Lowest level of an octomino with repulsive and attractive walls

A · · ·
B C D ·
E F G H

In the union of these 8 unit squares, a particle has the energy ∫|∇ψ|² + ∮αψ², so that ∂ψ/∂n + αψ = 0 on the boundary. Here α = −1.5 along the left of ABE, the top of CD and the top of H; and α = 1 on every other wall. Bound the lowest eigenvalue λ, in the continuum, and decide its sign. Which shared edges matter most to the lower bound?

Bounds are rounded outwards (lower ones down, upper ones up). Gaps and losses come from the printed numbers.

A constant ψ gives λ ≤ (1×8 − 1.5×6)/8 = −1/8. Along a straight run of squares, the energy per unit probability is at least the lowest level of an interval with the same length and end coefficients.

direction | runs | length | α at the ends | level ≥
along x | A | 1 | −1.5, 1 | −2.341
along x | BCD | 3 | −1.5, 1 | −2.251
along x | EFGH | 4 | −1.5, 1 | −2.251
along y | ABE | 3 | 1, 1 | 0.434
along y | CF, DG | 2 | −1.5, 1 | −2.255
along y | H | 1 | −1.5, 1 | −2.341

No square's two runs are cheaper than H's, so slicing gives λ ≥ −4.592.

From above, try a piecewise bilinear ψ with these corner values:

12  3  ·  ·  ·
20  7  9  5  ·
20  5  2  1  1
11  3  1  0  0

Summed over A to H, ∫|∇ψ|² = (958 + 1186 + 148 + 228 + 1024 + 52 + 12 + 6)/6 = 1807/3 and ∫ψ² = (4444 + 6676 + 1258 + 762 + 3922 + 298 + 42 + 12)/36 = 8707/18. The integral of ψ² is 1024 where α = −1.5 and 159 where α = 1. So λ ≤ −13944/8707 ≤ −1.601.

Hersch's method gives each shared edge its own number p, and adds p∫ψ² over that edge to the energy on one side and −p∫ψ² on the other, which changes nothing in total. Each square then separates into intervals with these Robin coefficients at their ends (α at walls), and λ is at least the lowest square's level. The table gives each interval's two coefficients and its ground state, with rounded constants and coordinates measured within the square, and adds up the exact levels, each rounded down.

square | x ends: ground state | y ends: ground state | level ≥
A | (−1.5, 1): cosh(1.53(1−x) + 0.78) | (−0.31, 1): sin(0.555(1−y) + 0.51) | −2.341 + 0.307 = −2.034
B | (−1.5, −0.04): cosh(1.63(1−x) − 0.025) | (0.33, 0.31): cos(0.779y − 0.40) | −2.647 + 0.607 = −2.040
C | (0.04, 0.35): cos(0.597x − 0.067) | (0.76, −1.5): cosh(1.55y + 0.54) | 0.356 − 2.394 = −2.038
D | (−0.35, 1): sin(0.496(1−x) + 0.46) | (1.3, −1.5): cosh(1.51y + 1.3) | 0.245 − 2.284 = −2.039
E | (−1.5, 1.15): cosh(1.52(1−x) + 0.99) | (1, −0.33): sin(0.526y + 0.48) | −2.311 + 0.276 = −2.035
F | (−1.15, 0.43): cosh(1.25(1−x) + 0.36) | (1, −0.76): sinh(0.695y + 0.86) | −1.554 − 0.483 = −2.037
G | (−0.43, 0.31): cosh(0.513(1−x) + 0.70) | (1, −1.3): cosh(1.33y + 0.98) | −0.264 − 1.759 = −2.023
H | (−0.31, 1): sin(0.555(1−x) + 0.51) | (1, −1.5): cosh(1.53y + 0.78) | 0.307 − 2.341 = −2.034

Hence λ ≥ −2.040, set by B. Subdividing tightens this. Each row below uses the optimal p on its grid for the lower bound, and Rayleigh–Ritz with piecewise biquadratic functions for the upper one. The best trial state's kinetic energy is 2.05. Graded parts grow as 1:3:5:… from both ends.

parts per side | numbers p | functions | lower | upper | gap/kinetic energy | time
1 | 9 | 47 | −2.037 | −1.966 | 3.5% | 6 ms
2 equal | 50 | 157 | −2.008 | −1.983 | 1.2% | 10 ms
4 graded | 228 | 569 | −1.9939 | −1.9871 | 0.33% | 20 ms
8 graded | 968 | 2161 | −1.9897 | −1.9879 | 0.088% | 80 ms
16 graded | 3984 | 8417 | −1.98846 | −1.98801 | 0.022% | 0.3 s

The attraction pulls λ below zero, which the constant trial state is the first to prove.

The undivided squares give −2.037 with optimal p. Here one edge at a time is held at p = 0, a plain Neumann cut, and the others are re-optimized.

edge | size of its best p | λ ≥ | loss
A–B | 0.31 | −2.191 | 0.154
B–E | 0.33 | −2.176 | 0.139
E–F | 1.15 | −2.094 | 0.057
C–D | 0.35 | −2.088 | 0.051
D–G | 1.30 | −2.063 | 0.026
C–F | 0.76 | −2.057 | 0.020
B–C | 0.04 | −2.038 | 0.001
F–G | 0.43 | −2.038 | 0.001
G–H | 0.31 | −2.038 | 0.001

The largest p, 1.30 at D–G, isn't the most needed: its two squares hold 6.2% of the best trial state, and those of A–B hold 61%.